Contact forces on a line: energy bounds for AABBC with masses 2 : 3 : 1

Particles on a continuous line, at zero total momentum, have H = Σpᵢ²/2mᵢ − Σgᵢⱼ δ(xᵢ − xⱼ), with ħ = 1, masses m_A = 2, m_B = 3 and m_C = 1, and couplings g_AA = 1, g_AB = 1, g_AC = 0, g_BB = −1 and g_BC = 1. Like particles are bosons. Bound the bottom E of the spectrum of AABBC, and test its stability.

Bounds given as decimals are rounded outwards (lower ones down, upper ones up), and decimal values of ε down. Percentages come from the printed numbers.

Pairs. If the kinetic energy is shared out as Σaᵢⱼpᵢⱼ², with pᵢⱼ conjugate to xᵢ − xⱼ, each attractive pair contributes at least −g²/4a. With μ the reduced mass, the naive a = 1/(8μ) drops the pairs' overall motion, and Hall and Post's a = (mᵢ + mⱼ)/(2μΣm) does not. Their optimized version also mixes spectators' momenta into each pᵢⱼ (particles are numbered alphabetically). Percentages are gaps to the best upper bound, relative to its size.
The attractive pairs AA, AB and BC get a = (1/8, 5/48, 1/6) and E ≥ −2 + 4 × (−12/5) + 2 × (−3/2) = −73/5 (225%), or a = (2/11, 25/132, 8/33) and E ≥ −11/8 + 4 × (−33/25) + 2 × (−33/32) ≥ −8.718 (94%). With p₁₂ = (p₁ − p₂)/2, p₁₃ = (p₁ − p₃)/2 − (5/268)p₂ + (7/134)p₄ − (29/268)p₅ and p₃₅ = (p₃ − p₅)/2 + (209/628)(p₁ + p₂) + (83/314)p₄, the shares can be a = (0.24253, 0.23926, 0.36650), rounded down, and E ≥ −6.575 (46%).

Orderings. Cut space into the orderings of the particles, and split each contact's g into shares y and y′ for the two orderings that meet there. In one ordering, give the particles numbers u that step up by y from left to right. Completing the squares |∂ᵢΨ + 2mᵢuᵢΨ|², with Σmu shifted to 0, absorbs those shares and leaves the energy ε = −2[Σmu² − (Σmu)²/Σm], so E ≥ min ε. One choice is y = g/2. Another is Barta's, 2mᵢuᵢ = −∂ᵢ ln ψ for ψ = exp(−Σκᵢⱼ|xᵢ − xⱼ|) with κ = μg, and then ε is ψ's local energy. Mirror images are counted together.
Here κ = 1 (AA), 6/5 (AB), 0 (AC), −3/2 (BB) and 3/4 (BC).
ordering | ε for y = g/2 | 2mu from ψ | its ε
AABBC | −31/11 | −17/5, −7/5, 63/20, 3/20, 3/2 | −493/80
AABCB | −126/11 | −17/5, −7/5, 63/20, 0, 33/20 | −439/80
AACBB | −27/11 | −17/5, −7/5, −3/2, 93/20, 33/20 | −137/16
ABABC | −97/11 | −17/5, 3/4, 1, 3/20, 3/2 | −349/80
ABACB | −69/11 | −17/5, 3/4, 1, 0, 33/20 | −59/16
ABBAC | −15/11 | −17/5, 3/4, −9/4, 17/5, 3/2 | −7.843
ABBCA | −15/11 | −17/5, 3/4, −9/4, 3/2, 17/5 | −7.843
ABCAB | −69/11 | −17/5, 3/4, 0, 1, 33/20 | −59/16
ABCBA | −11 | −17/5, 3/4, 0, −3/4, 17/5 | −5.968
ACABB | −12/11 | −17/5, −3/2, −7/5, 93/20, 33/20 | −137/16
ACBAB | −81/11 | −17/5, −3/2, 9/4, 1, 33/20 | −89/16
BAABC | −111/11 | −33/20, −1, 1, 3/20, 3/2 | −2.083
BAACB | −81/11 | −33/20, −1, 1, 0, 33/20 | −1.408
BABAC | −81/11 | −33/20, −1, −9/4, 17/5, 3/2 | −89/16
BACAB | −3 | −33/20, −1, 0, 1, 33/20 | −1.408
BBAAC | −3 | −33/20, −93/20, 7/5, 17/5, 3/2 | −137/16
Halving is limited by AABCB, where u = (0, 1/2, 1, 3/2, 2) and E ≥ −2[71/4 − (23/2)²/11] = −126/11 (155%). Barta's choice is limited by AACBB, and gives E ≥ −137/16 (90%).

Best shares. Maximizing min ε, with y + y′ ≥ g at each contact, is a convex problem, whose solution is rounded here. The last column compares its multipliers with the orderings' probabilities in the best one-term trial state, each rounded so that they add up to 1.
ordering | y | ε | probability
AABBC | 0.5, 0.72, −0.5, 0.71 | −4.756 | 0.106 / 0.090
AABCB | 0.5, 0.56, −0.08, 0.29 | −4.711 | 0.053 / 0.052
AACBB | 0.5, −0.29, 1.08, −0.5 | −4.727 | 0.037 / 0.024
ABABC | 0.74, 0.28, 0.07, 0.55 | −4.667 | 0.107 / 0.119
ABACB | 0.63, 0.44, −0.19, 0.45 | −4.722 | 0.056 / 0.068
ABBAC | 0.85, −0.5, 0.93, −0.03 | −4.766 | 0.096 / 0.071
ABBCA | 0.81, −0.5, 0.93, 0.03 | −4.771 | 0.045 / 0.033
ABCAB | 0.63, 0.22, 0.19, 0.31 | −4.783 | 0.044 / 0.053
ABCBA | 0.69, 0.07, 0.07, 0.69 | −4.680 | 0.023 / 0.021
ACABB | 0.13, 0.29, 0.84, −0.5 | −4.745 | 0.036 / 0.025
ACBAB | 0.07, 0.78, 0.16, 0.19 | −4.721 | 0.043 / 0.041
BAABC | 0.26, 0.5, 0.19, 0.45 | −4.723 | 0.104 / 0.146
BAACB | 0.37, 0.5, −0.23, 0.55 | −4.754 | 0.050 / 0.084
BABAC | 0.15, 0.23, 0.81, −0.07 | −4.693 | 0.095 / 0.088
BACAB | 0.37, 0.23, 0.23, 0.37 | −4.744 | 0.020 / 0.032
BBAAC | −0.5, 0.77, 0.5, −0.13 | −4.712 | 0.085 / 0.053
So E ≥ −4.783, and with six decimals in y, E ≥ −4.727 (5.1%, 0.1 s).

Upper bounds. The state exp(−Σ c × gap between neighbours) is continuous if each rate c depends only on the two groups that the gap separates, and an ordering then has weight Π1/c, as does its mirror image.
Barta's ψ has c = 17/5 (A|ABBC), 33/20 (B|AABC), 3/2 (C|AABB), 24/5 (AA|BBC), 53/20 (AB|ABC), 49/10 (AC|ABB), 63/10 (BB|AAC) and 33/20 (BC|AAB), and the weighted mean of its unrounded ε gives E ≤ −3.778. Rates (3.2, 2.6, 1.5, 4.6, 3.5, 4.5, 5.8, 2.7) give −4.392, and a sum of six such terms gives −4.497 (12 s).

Result. The same method bounds the fragments, whose energies are the break-up thresholds. For the whole cluster, −4.727 ≤ E ≤ −4.497. The thresholds obey E(AABB) ≥ −3.650, E(AABC) ≥ −2.683, E(AAB) + E(BC) ≥ −2.642 and E(ABBC) ≥ −2.051, and the rest are no lower than the last, so AABBC is stable by at least 0.84.